Four-photon Rabi model with a Kerr term: can a converged truncation be trusted?

A doublet (σz = ±1, σ₊ = σ₋† = |↑⟩⟨↓|) couples to an untruncated oscillator a. In units of a's quantum,
H = a†a + 2.5σz + 0.0075a†²a² + 0.005(a⁴ + a†⁴)(σ₊ + σ₋).
Among the states that H connects to |0,↓⟩ (no quanta), the lowest level seems to settle when a few are kept. Is that plateau the sector's ground energy?

Bounds are rounded outwards (lower ones down, upper ones up).

a⁴σ₊ annihilates |0,↓⟩, and a†⁴σ₊ and a†⁴σ₋ alternately generate |0,↓⟩, |4,↑⟩, |8,↓⟩, |12,↑⟩, |16,↓⟩, …. In this chain d(n) = ⟨n|H|n⟩ and β(n) = ⟨n−1|H|n⟩², counting sites from 0.
|8j,↓⟩: d(2j) = 8j − 2.5 + 0.0075(8j)(8j−1) = 0.48j² + 7.94j − 2.5, β(2j) = 0.000025(8j)(8j−1)(8j−2)(8j−3).
|8j+4,↑⟩: d(2j+1) = (8j+4) + 2.5 + 0.0075(8j+4)(8j+3) = 0.48j² + 8.42j + 6.59, β(2j+1) = 0.000025(8j+4)(8j+3)(8j+2)(8j+1).
Thus d = −2.5, 6.59, 5.92, 15.49, 15.3, 25.35, 25.64, 36.17, … and β = 0, 0.0006, 0.042, 0.297, 1.092, 2.907, 6.3756, 12.285, ….

Cut after sites 1, 2, 3, 4, 6 and 8, the chain gives the upper bounds −2.50006600, −2.50006604, −2.50006604, −2.50006604, −2.50006604 and −2.50006604.

Further along, a flat wave of alternating sign has about this energy:
n | (d(n) + d(n+1))/2 | β(n+1) | β(n+2) | mean d minus both √β
2 | 10.705 | 0.297 | 1.092 | 9.12
4 | 20.325 | 2.907 | 6.3756 | 16.1
10 | 54.945 | 81.4506 | 116.748 | 35.1
20 | 131.845 | 1157.7006 | 1399.134 | 60.4
40 | 357.645 | 17430.6006 | 19211.346 | 87.0
100 | 1611.045 | 656140.5006 | 682614.702 | −25.2
200 | 5620.045 | 10368561.0006 | 10576837.362 | −852
400 | 20838.045 | 164866242.0006 | 166518506.682 | −4906
1000 | 124092.045 | 6416014005.0006 | 6441700506.642 | −36268

Far out, d grows as 0.48j² and √β as 0.32j². Put the amplitudes 1, −1, … on the 6 sites from n = 2j, which have five links between them. The energy is (Σd − 2Σ√β)/6:
j | Σd | Σ√β ≥ | energy ≤
20 | 2314.95 | 727.52 | 143.4
100 | 34350.15 | 16423.52 | 250.6
200 | 126234.15 | 64843.52 | −575.4
400 | 482802.15 | 257683.52 | −5427.4
2000 | 11629746.15 | 6408403.52 | −197843.4
Its leading term is (0.48 − 10·0.32/6)j² ≈ −0.0533j², which tends to −∞. So H has no lower bound in this sector, and −2.50006604 is not a ground-state energy.

Longer cuts give −2.50006604 after site 90, −210.18 after site 150 and −2117 after site 300.